48 bosons on Haldane's sphere at 2l = 14 with V₀ repulsion

N = 48 bosons share the 15 orbitals of one Landau level on a sphere, a finite shell with l = 7. That is the value 2l = (1/3) N − 2 of the Read–Rezayi ν = 3 state. With n_m the number of pairs of angular momentum 2l − m (m even), and Haldane's pseudopotentials V_m as coefficients,
H = n₀.
Bound the ground-state energy E.

Bounds are rounded outwards (lower ones down, upper ones up), and the certificate's constant down. Gaps come from the printed numbers, and the shares of the excess are rounded to sum to 100%.

The 8 numbers n_m ≥ 0 sum to 1128. Spread evenly over the pair states they give 272.60, the mean energy of all 2.9×10¹³ states. The occupations 6 0 0 0 18 0 0 0 0 0 18 0 0 0 6 of the L_z orbitals give E ≤ 165.99. An unrestricted condensate (0.1 s) gives E ≤ 172.00. Gaps to the best upper bound are given as shares of the 106.61 gained below that mean.

Minimizing ⟨H⟩ over mean n_m, under conditions that every state obeys, bounds E from below. The rank-k density multipole has the square G_k = 48 + 2 Σ R_k(m) n_m ≥ 0, where the 6j symbol in R_k(m) = 15(−1)^m{7 7 14−m; 7 7 k} makes it a polynomial in x = (14 − m)(15 − m)/112 − 1: R₁ = x, R₂ = (336 x² + 3 x − 112)/221.
The G_k with k ≤ 2 leave the bound at the trivial 0.
With G₁, …, G₃ alone, the minimum 103.83 has n₀ ≈ 103.83, n₂ ≈ 518.30, n₈ ≈ 494.12 and n₁₀ ≈ 11.74, where R₃ ≈ 0.446, −0.461, 0.345, −0.137 and G₁ = G₂ = G₃ = 0. Dually, with rounded multipliers, every V_m ≥ 0.1193 + 0.4310 R₁ + 0.5457 R₂ + 0.3102 R₃, and Σ R_k n_m ≥ −24, so E ≥ 1128·0.1193 − 24·1.2869 ≥ 103.68.
With G₁, …, G₄ alone, the minimum 134.95 has n₀ ≈ 134.95, n₂ ≈ 417.06, n₆ ≈ 322.88, n₈ ≈ 166.65 and n₁₄ ≈ 86.46, where R₄ ≈ 0.258, −0.180, 0.004, −0.431, 1.000 and G₁ = G₂ = G₃ = G₄ = 0. Dually, again with rounded multipliers, every V_m ≥ 0.1480 + 0.4015 R₁ + 0.4736 R₂ + 0.3416 R₃ + 0.1214 R₄, so E ≥ 1128·0.1480 − 24·1.3381 ≥ 134.82.
With G₁, …, G₅ alone, the minimum 136.41 has n₀ ≈ 136.419, n₂ ≈ 410.47, n₆ ≈ 374.74, n₈ ≈ 53.03, n₁₀ ≈ 59.89 and n₁₂ ≈ 93.45, where R₅ ≈ 0.129, 0.211, −0.358, 0.177, 0.404, −0.298 and G₁ = G₂ = G₃ = G₄ = G₅ = 0.
Each row gives the bound, and the multipole that its minimum violates most, both from unrounded n_m.
conditions | E ≥ | gap | worst multipole | time
G_k, k ≤ 2 | 0.00 | 156% | G₃ = −1053 | <1 ms
G_k, k ≤ 3 | 103.83 | 58% | G₄ = −515 | <1 ms
G_k, k ≤ 4 | 134.95 | 29% | G₉ = −130 | <1 ms
G_k, k ≤ 5 | 136.41 | 28% | all ≥ 0 | 1 ms

A rounded certificate for the full linear program subtracts
0.195 G₁ + 0.23 G₂ + 0.173 G₃ + 0.08 G₄ + 0.018 G₅
from H, leaving the constant −33.408000 and pair energies ≥ 0.150322. So E ≥ 1128·0.150322 − 33.408000 ≥ 136.15. The best trial state's excess of 29.84 over that sits, by unrounded values, in G₂ (29%), G₁ (21%), G₃ (20%), G₄ (15%), n₄ (9%) and G₅ (5%), with the other 1% in smaller terms. The unrounded certificate, which isn't printed, proves the stronger 136.41.

In all, 136.41 ≤ E ≤ 165.99, with the lower bound from the unrounded certificate.

The mean n_m at each optimum, and the structure factor from all the unrounded n_m (uncertified):
m | x | spread evenly | linear program | best trial
0 | 0.88 | 272.60 | 136.42 | 165.99
2 | 0.39 | 235.00 | 410.47 | 348.43
4 | −0.02 | 197.40 | 0 | 118.00
6 | −0.36 | 159.80 | 374.74 | 200.85
8 | −0.63 | 122.20 | 53.03 | 193.95
10 | −0.82 | 84.60 | 59.89 | 22.05
12 | −0.95 | 47.00 | 93.45 | 30.74
14 | −1.00 | 9.40 | 0 | 48.00
G_k/48 for k = 1, …, 12, linear program: 0, 0, 0, 0, 0, 10.46, 11.66, 0.13, 0.44, 3.03, 8.02, 3.72.
Best trial: 0.66, 0.79, 0.74, 1.14, 1.64, 10.22, 3.08, 6.14, 2.18, 3.49, 2.79, 7.66.

Adding ⟨H⟩ ≤ 165.99 and extremizing each quantity proves that every ground state has 243.40 ≤ ⟨n₂⟩ ≤ 442.22, ⟨G₆⟩ ≤ 674.48 and G₁ ≤ 151.7. As L(L + 1) = 56 G₁, its angular momentum is L ≤ 91, out of a possible 336.